Band bottom of a tetragonal array of antidots with space group P4̄2₁c

A particle in the infinite continuum has H = −∇²/(4π²) + V. The cell is spanned by perpendicular vectors of lengths 1, 1 and 1.5. With centres in fractional coordinates, V = 8 in balls of radius 0.21 centred at (0.15, 3/4, 0.15), (1/4, 0.15, 0.85), (1/4, 0.65, 0.65), (0.35, 1/4, 0.35), (0.65, 3/4, 0.35), (3/4, 0.35, 0.65), (3/4, 0.85, 0.85) and (0.85, 1/4, 0.15); and V = 0 elsewhere. Bound its least energy E₀.

Bounds are rounded outwards (lower ones down, upper ones up), and each term in a sum's upper bound is rounded up. Percentage widths come from the printed numbers.

The balls fill f = 8×(4π/3)×0.21³/1.5 ≈ 0.2068927 of the cell. So ⟨V⟩ ≈ 1.65514, its variance is σ² ≈ 10.5016, and 0 ≤ E₀ ≤ 1.656. Wave vectors are listed in the reciprocal basis, so exp(2πi G·r) is periodic for integers G = (h, j, l), and |G|² = h² + j² + (4/9)l². The ground state is periodic, and every wave but the constant has kinetic energy t = |G|² ≥ 4/9. Temple's bound fails, since 4/9 doesn't exceed ⟨V⟩. Capping all those t at 4/9 lowers H to 4/9 + V minus 4/9 times the projector on the constant. So E is a lower bound if 4/9 + V − E is positive, with harmonic mean at least 4/9. At E = 0.088 that mean is 1/(0.2068927/(4/9 + 7.912) + 0.7931073/(4/9 − 0.088)) ≈ 0.4445.

The Fourier coefficients are V(G) = V f F S, where F = 3(sin x − x cos x)/x³ at x = 2π|G| × radius, and S is the mean of exp(−2πi G·r) over the centres. Let w sum |V(G)|² over a set of equivalent G, so that by Parseval the w total σ². Among the first shells, it vanishes for (0, 0, 1), (1, 0, 0), (1, 1, 0) and (1, 1, 1). Off the constant, H ≥ t, so by the Schur complement any E below 4/9 with Σ w/(t − E) ≤ ⟨V⟩ − E is a lower bound. Try E = −0.767, with F and w calculated from unrounded values:

G | count | t | x | F | S | w | w/(t + 0.767) ≤
(1, 0, 1) | 8 | 13/9 | 1.59 | 0.770 | 0.173 | 0.3878 | 0.1754
(0, 0, 2) | 2 | 16/9 | 1.76 | 0.723 | −0.309 | 0.27335 | 0.1075
(1, 0, 2) | 8 | 25/9 | 2.20 | 0.593 | −0.280i | 0.60175 | 0.1698
(1, 1, 2) | 8 | 34/9 | 2.56 | 0.479 | −0.769i | 2.9806 | 0.6559

The remaining 6.2581, or 60% of σ², has t ≥ 4 and adds at most 1.3128. The total, 2.4214, is under ⟨V⟩ − E ≥ 2.4221, so E₀ ≥ −0.767, which is worse than 0.088, and even than min V.

Now keep all waves below t = Λ, and write [g] for a function's matrix in them. Schur's bound subtracts ([V²] − [V]²)/(Λ − E) from [V]. Capping the kinetic energy at Λ replaces [V] by [1/(Λ + V − E)]⁻¹ − Λ + E, since a positive g is at least [1/g]⁻¹. Either way, E is a lower bound if t plus that matrix has no eigenvalue below E.

waves | Λ | Ritz (upper) | Schur | capped | width/(⟨V⟩ − E₀) | time
1 | 4/9 | 1.66 | −2.25 | 0.08 | 160% | 4 ms
17 | 2 | 1.16 | −1.38 | 0.33 | 84% | 5 ms
45 | 4 | 0.80 | 0.01 | 0.52 | 28% | 7 ms
145 | 76/9 | 0.71 | 0.50 | 0.59 | 12% | 53 ms
375 | 16 | 0.687 | 0.614 | 0.633 | 5.5% | 0.5 s
1009 | 265/9 | 0.670 | 0.646 | 0.650 | 2.0% | 9.7 s

So 0.650 ≤ E₀ ≤ 0.670. The table's percentages take ⟨V⟩ − E₀ as 0.98514. From 145 waves on, the width falls about as Λ^−1.4. The Ritz state has kinetic energy 0.40, and 3.4% of its weight in the balls, which fill 21%.

Second-order perturbation theory has Σw/t ≈ 0.26848 + 0.15376 + 0.21663 + 0.78898, plus at most 1.5646. Its energy, in [−1.338, 0.228], is provably too low.

At other strengths:

V scaled by | ⟨V⟩ | capped, one wave | E₀ from 375 waves
−1 | −1.655 | −7.652 | [−4.81, −4.64]
0.25 | 0.414 | 0.077 | [0.3008, 0.3083]
1 | 1.655 | 0.088 | [0.633, 0.687]
4 | 6.621 | 0.090 | [0.86, 1.05]